Two-electron density-matrix bounds for triplet stannylene (SnH₂), (6e, 6o)

The model geometry, chosen for the triplet, is C2v, with these bond lengths in Å: each Sn–H 1.72. Angle: H1–Sn–H2 119°. H is the Coulomb Hamiltonian of 6 electrons in the 6 natural orbitals of a ³B₁ CASSCF/def2-SVP (core potential on Sn) solution, with 9 inner orbitals (4 a₁, 1 a₂, 2 b₁, 2 b₂) kept full. This finite model is defined by its integrals in double precision, and its lower bounds say nothing about the continuum.

Orbitals (C2v labels; main atomic weights):
1 (a₁): σ(Sn–H); Sn 5s 54%, H 1s 40%
2 (b₂): σ(Sn–H); H 1s 59%, Sn 5p 39%
3 (a₁): on Sn; Sn 5p 58%, Sn 5s 27%
4 (b₁): Sn 5pπ
5 (a₁): σ*(Sn–H); H 1s 45%, Sn 5p 35%
6 (b₂): σ*(Sn–H); Sn 5p 55%, H 1s 40%

The determinant Φ with occupations |221100⟩ and unpaired spins up lies at −214.4433 hartree. E is H's lowest triplet eigenvalue, in millihartree (mEh) from there, and −E will be called the correlation energy. How closely does each positivity condition bound E, and what does it forbid?

Energy bounds are rounded outwards (lower ones down, upper ones up). The gaps and percentages that follow come from the printed numbers, and are rounded down where marked ≥.

⟨H⟩ is linear in the one- and two-electron density matrices (the moments), so its minimum under conditions that every state obeys is a lower bound, here certified in interval arithmetic. The minimizing moments are called the optimum. With annihilators a, occupations n = a†a and their total N, ⟨B†B⟩ ≥ 0 for any linear combination B of monomials aa (D), a†a† (Q) or a†a (G). For aaa (T1) or a†aa (T2), the three-electron terms cancel in ⟨B†B + BB†⟩ ≥ 0. With S_z = S = 1, the sum rules are ⟨X(N↑ − 4)⟩ = ⟨X(N↓ − 2)⟩ = ⟨XS₊⟩ = 0 for X = 1 or a†a. They fix 6 ↑↑, 8 ↑↓ and 1 ↓↓ electron pairs, and 1, 8 and 6 hole pairs. The 314 distinct moments fill blocks of these sizes.
operators | A₁ | A₂ | B₁ | B₂
D, Q, ΔS_z = 0 | 14 | 4 | 6 | 12
D, Q, ΔS_z = ±1 | 4 | 2 | 3 | 6
G, ΔS_z = 0 | 28 | 8 | 12 | 24
G, ΔS_z = ±1 | 14 | 4 | 6 | 12
T1, ΔS_z = ±1/2 | 27 | 18 | 17 | 28
T1, ΔS_z = ±3/2 | 4 | 6 | 4 | 6
T2, ΔS_z = ±1/2 | 99 | 54 | 57 | 96
T2, ΔS_z = ±3/2 | 27 | 18 | 17 | 28

H couples Φ by V = 92 mEh to a function with occupations |111111⟩ that lies Δ = 1542 above it, so those two alone reach about Δ/2 − √(V² + Δ²/4) = −5.5. Full CI (51 ³B₁ functions) gives a state Ψ with the leading weights |221100⟩ 0.964, |111111⟩ 0.0071, |201120⟩ 0.0059, |202110⟩ 0.0042, |112101⟩ 0.0032, |210111⟩ 0.0032 and occupations 1.978, 1.958, 1.003, 1.000, 0.037, 0.023. Ψ proves E ≤ −35.2809 and is numerically exact, so a lower bound's gap to that is its own slack. Among cheaper upper bounds, CISD (32 functions) gives −34.61 and CISDT (48 functions) gives −34.95, with excitations counted by orbital occupations.

In the ladder, Pauli caps each spin orbital at one electron. An eigenvalue is the least value of a condition's mean square over B with coefficients of norm 1, and the last column has those below −10⁻⁵ of the next two conditions, at each optimum.
conditions | E ≥ | gap | gap over −E | seconds | eigenvalues
D | −1832 | 1796.7191 | 5093% | 0.07 | Q −2.0, G −6.5
D+Pauli | −895 | 859.7191 | 2437% | 0.07 | Q −0.98, G −3.1
DQ | −51.06 | 15.7791 | 45% | 0.09 | G −0.037, T1 −0.039
DG | −37.88 | 2.5991 | 7.4% | 0.2 | Q −0.0074, T1 −0.0094
DQG | −36.894 | 1.6131 | 4.6% | 0.2 | T1 −0.0039, T2 −0.0061
DQG+T1 | −35.4120 | 0.1311 | 0.37% | 0.3 | T2 −0.00025
DQG+T2 | −35.2850 | 0.0041 | 0.012% | 1.4 | –
DQG+T1+T2 | −35.2840 | 0.0031 | 0.0088% | 1.5 | –

D alone lets orbital 2 [σ(Sn–H)] hold 2.96 electrons, and Pauli closes 52% of the D gap.

The D+Pauli optimum violates Q, for example on orbitals 1, 2 [σ(Sn–H)]. Take B₁ = a†₂↑a†₂↓ and B₂ = a†₁↑a†₁↓.
rounded mean of | Ψ | D+Pauli
B₁†B₁ = (1−n₂↑)(1−n₂↓) = 1 − n₂↑ − n₂↓ + n₂↑n₂↓ | 0.013 | 0.472
B₂†B₂ = (1−n₁↑)(1−n₁↓) = 1 − n₁↑ − n₁↓ + n₁↑n₁↓ | 0.004 | 0.430
B₁†B₂ = a₂↓a₂↑a†₁↑a†₁↓ = a†₁↑a†₁↓a₂↓a₂↑ | 0.006 | −1.299
In the last column the cross term's size exceeds the Cauchy–Schwarz limit √(0.472×0.430) = 0.451. For B = B₁ + B₂, ⟨B†B⟩ = 0.472 + 0.430 − 2×1.299 = −1.696, against 0.029 in Ψ. In all, Q closes 98% of the D+Pauli gap. Imposing this 2×2 block alone gives E ≥ −778, or 14% of the gain from Q. All of Q on these 2 orbitals gives E ≥ −600, or 35% of that gain.

The DQ optimum violates G, for example on orbitals 5, 6 [σ*(Sn–H)]. Take B₁ = a†₅↑a₆↓ and B₂ = a†₆↑a₅↓.
rounded mean of | Ψ | DQ
B₁†B₁ = (1−n₅↑)n₆↓ = n₆↓ − n₅↑n₆↓ | 0.004 | 0.002
B₂†B₂ = n₅↓(1−n₆↑) = n₅↓ − n₅↓n₆↑ | 0.009 | −0.003
B₁†B₂ = a†₆↓a₅↑a†₆↑a₅↓ = −a†₆↑a†₆↓a₅↓a₅↑ | −0.006 | −0.012
The last column's −0.003 for B₂ is already impossible, and the cross term makes it worse. For B = B₁ + B₂, ⟨B†B⟩ = 0.002 − 0.003 − 2×0.012 = −0.025, against 0.001 in Ψ. In all, G closes 90% of the DQ gap. Imposing this 2×2 block alone gives E ≥ −49.31, or 12% of the gain from G. All of G on these 2 orbitals gives E ≥ −47.49, or 25% of that gain.

The DG optimum violates Q, for example on orbitals 1, 2 [σ(Sn–H)] and 5, 6 [σ*(Sn–H)]. Take B₁ = a†₂↑a†₆↑ and B₂ = a†₁↑a†₅↑.
rounded mean of | Ψ | DG
B₁†B₁ = (1−n₂↑)(1−n₆↑) = 1 − n₂↑ − n₆↑ + n₂↑n₆↑ | 0.0119 | 0.0076
B₂†B₂ = (1−n₁↑)(1−n₅↑) = 1 − n₁↑ − n₅↑ + n₁↑n₅↑ | 0.0036 | 0.0018
B₁†B₂ = a₆↑a₂↑a†₁↑a†₅↑ = a†₁↑a†₅↑a₆↑a₂↑ | 0.0065 | 0.0059
In the last column the cross term's size exceeds the Cauchy–Schwarz limit √(0.0076×0.0018) = 0.0037. For B = B₁ − B₂, ⟨B†B⟩ = 0.0076 + 0.0018 − 2×0.0059 = −0.0024, against 0.0025 in Ψ. In all, Q closes 38% of the DG gap. Imposing this 2×2 block alone gives E ≥ −37.83, or 5.1% of the gain from Q. All of Q on these 4 orbitals gives E ≥ −37.54, or 34% of that gain.

The DQG optimum violates T1, for example on orbitals 2 [σ(Sn–H)], 3 [on Sn] and 5, 6 [σ*(Sn–H)]. Take B₁ = a₆↓a₅↓a₂↑ and B₂ = a₆↓a₃↓a₂↑ (braces are anticommutators).
rounded mean of | Ψ | DQG
{B₁†, B₁} = n₂↑n₅↓n₆↓ + (1−n₂↑)(1−n₅↓)(1−n₆↓) = 1 − n₂↑ − n₅↓ − n₆↓ + n₂↑n₅↓ + n₂↑n₆↓ + n₅↓n₆↓ | 0.0065 | 0.0072
{B₂†, B₂} = n₂↑n₃↓n₆↓ + (1−n₂↑)(1−n₃↓)(1−n₆↓) | 0.0080 | 0.0047
{B₁†, B₂} = [n₂↑n₆↓ − (1−n₂↑)(1−n₆↓)]a†₅↓a₃↓ = −(1 − n₂↑ − n₆↓)a†₅↓a₃↓ | 0.0069 | 0.0072
In the last column the cross term's size exceeds the Cauchy–Schwarz limit √(0.0072×0.0047) = 0.0058. For B = B₁ − B₂, ⟨B†B + BB†⟩ = 0.0072 + 0.0047 − 2×0.0072 = −0.0025, against 0.0007 in Ψ. In all, T1 closes 92% of the DQG gap. Imposing this 2×2 block alone gives E ≥ −36.842, or 3.5% of the gain from T1. All of T1 on these 4 orbitals gives E ≥ −36.638, or 17% of that gain.

The DQG optimum violates T2, for example on orbitals 2 [σ(Sn–H)], 3 [on Sn] and 5, 6 [σ*(Sn–H)]. Take B₁ = a†₂↓a₆↑a₅↑, B₂ = a†₃↓a₆↑a₂↑ and B₃ = a†₅↓a₆↑a₂↑.
rounded mean of | Ψ | DQG
{B₁†, B₁} = (1−n₂↓)n₅↑n₆↑ + n₂↓(1−n₅↑)(1−n₆↑) = n₂↓ − n₂↓n₅↑ − n₂↓n₆↑ + n₅↑n₆↑ | 0.9646 | 0.9687
{B₂†, B₂} = n₂↑(1−n₃↓)n₆↑ + (1−n₂↑)n₃↓(1−n₆↑) | 0.0095 | 0.0088
{B₃†, B₃} = n₂↑(1−n₅↓)n₆↑ + (1−n₂↑)n₅↓(1−n₆↑) | 0.0090 | 0.0055
{B₁†, B₂} = [n₆↑ + (1−n₆↑)]a†₃↓a†₅↑a₂↓a₂↑ = a†₃↓a†₅↑a₂↓a₂↑ | −0.0642 | −0.0717
{B₁†, B₃} = −[n₆↑ + (1−n₆↑)]a†₅↑a†₅↓a₂↓a₂↑ = −a†₅↑a†₅↓a₂↓a₂↑ | 0.0759 | 0.0728
{B₂†, B₃} = −[n₂↑n₆↑ − (1−n₂↑)(1−n₆↑)]a†₅↓a₃↓ = (1 − n₂↑ − n₆↑)a†₅↓a₃↓ | −0.0027 | −0.0031
For B = B₁ + 4B₂ − 8B₃, the last column gives ⟨B†B + BB†⟩ = 0.9687 + 16×0.0088 + 64×0.0055 − 8×0.0717 − 16×0.0728 + 64×0.0031 = −0.0785, against 0.1374 in Ψ. In all, T2 closes 99.7% of the DQG gap. Imposing this 3×3 block alone gives E ≥ −36.870, or 1.5% of the gain from T2. All of T2 on these 4 orbitals gives E ≥ −36.657, or 15% of that gain.

The DQG+T1 optimum violates T2, for example on orbitals 1 [σ(Sn–H)], 3 [on Sn] and 4 [Sn 5pπ]. Take B₁ = a†₃↑a₄↓a₄↑ and B₂ = a†₁↑a₄↓a₄↑.
rounded mean of | Ψ | DQG+T1
{B₁†, B₁} = (1−n₃↑)n₄↑n₄↓ + n₃↑(1−n₄↑)(1−n₄↓) = n₃↑ − n₃↑n₄↑ − n₃↑n₄↓ + n₄↑n₄↓ | 0.000000 | 0.000046
{B₂†, B₂} = (1−n₁↑)n₄↑n₄↓ + n₁↑(1−n₄↑)(1−n₄↓) | 0.000000 | 0.000018
{B₁†, B₂} = −[n₄↑n₄↓ − (1−n₄↑)(1−n₄↓)]a†₁↑a₃↑ = (1 − n₄↑ − n₄↓)a†₁↑a₃↑ | 0.000000 | −0.000034
In the last column the cross term's size exceeds the Cauchy–Schwarz limit √(0.000046×0.000018) = 0.000029. For B = B₁ + 2B₂, ⟨B†B + BB†⟩ = 0.000046 + 4×0.000018 − 4×0.000034 = −0.000018, against 0.000000 in Ψ. In all, T2 closes 98% of the DQG+T1 gap. Imposing this 2×2 block alone gains next to nothing. All of T2 on these 3 orbitals gains next to nothing.

The optima's moments, here and above, are uncertified. In this selection, n with no arrow counts both spins, and S is an orbital's spin.
rounded mean of | Ψ | DQG+T1+T2 | DQG+T1 | DQG | DQ
n₁ | 1.978 | 1.978 | 1.978 | 1.977 | 1.965
n₂ | 1.958 | 1.958 | 1.958 | 1.956 | 1.953
n₃ | 1.003 | 1.003 | 1.004 | 1.004 | 1.007
n₄ | 1.000 | 1.000 | 1.000 | 1.000 | 1.000
n₅ | 0.037 | 0.037 | 0.037 | 0.038 | 0.039
n₆ | 0.023 | 0.023 | 0.023 | 0.025 | 0.035
a†₅↑a†₅↓a₂↓a₂↑ | −0.076 | −0.076 | −0.076 | −0.073 | −0.084
a†₆↑a†₆↓a₂↓a₂↑ | −0.055 | −0.055 | −0.055 | −0.061 | −0.101
a†₅↑a†₅↓a₁↓a₁↑ | −0.048 | −0.048 | −0.048 | −0.061 | −0.075
S₃·S₄ | 0.243 | 0.243 | 0.243 | 0.242 | 0.241
S₅·S₆ | −0.008 | −0.008 | −0.008 | −0.006 | −0.007

So −35.2840 ≤ E ≤ −35.2809. CISD provably holds at least 34.61/36.894 ≥ 93.8% of the correlation energy by DQG, and 34.61/35.2840 ≥ 98.0% by DQG+T1+T2.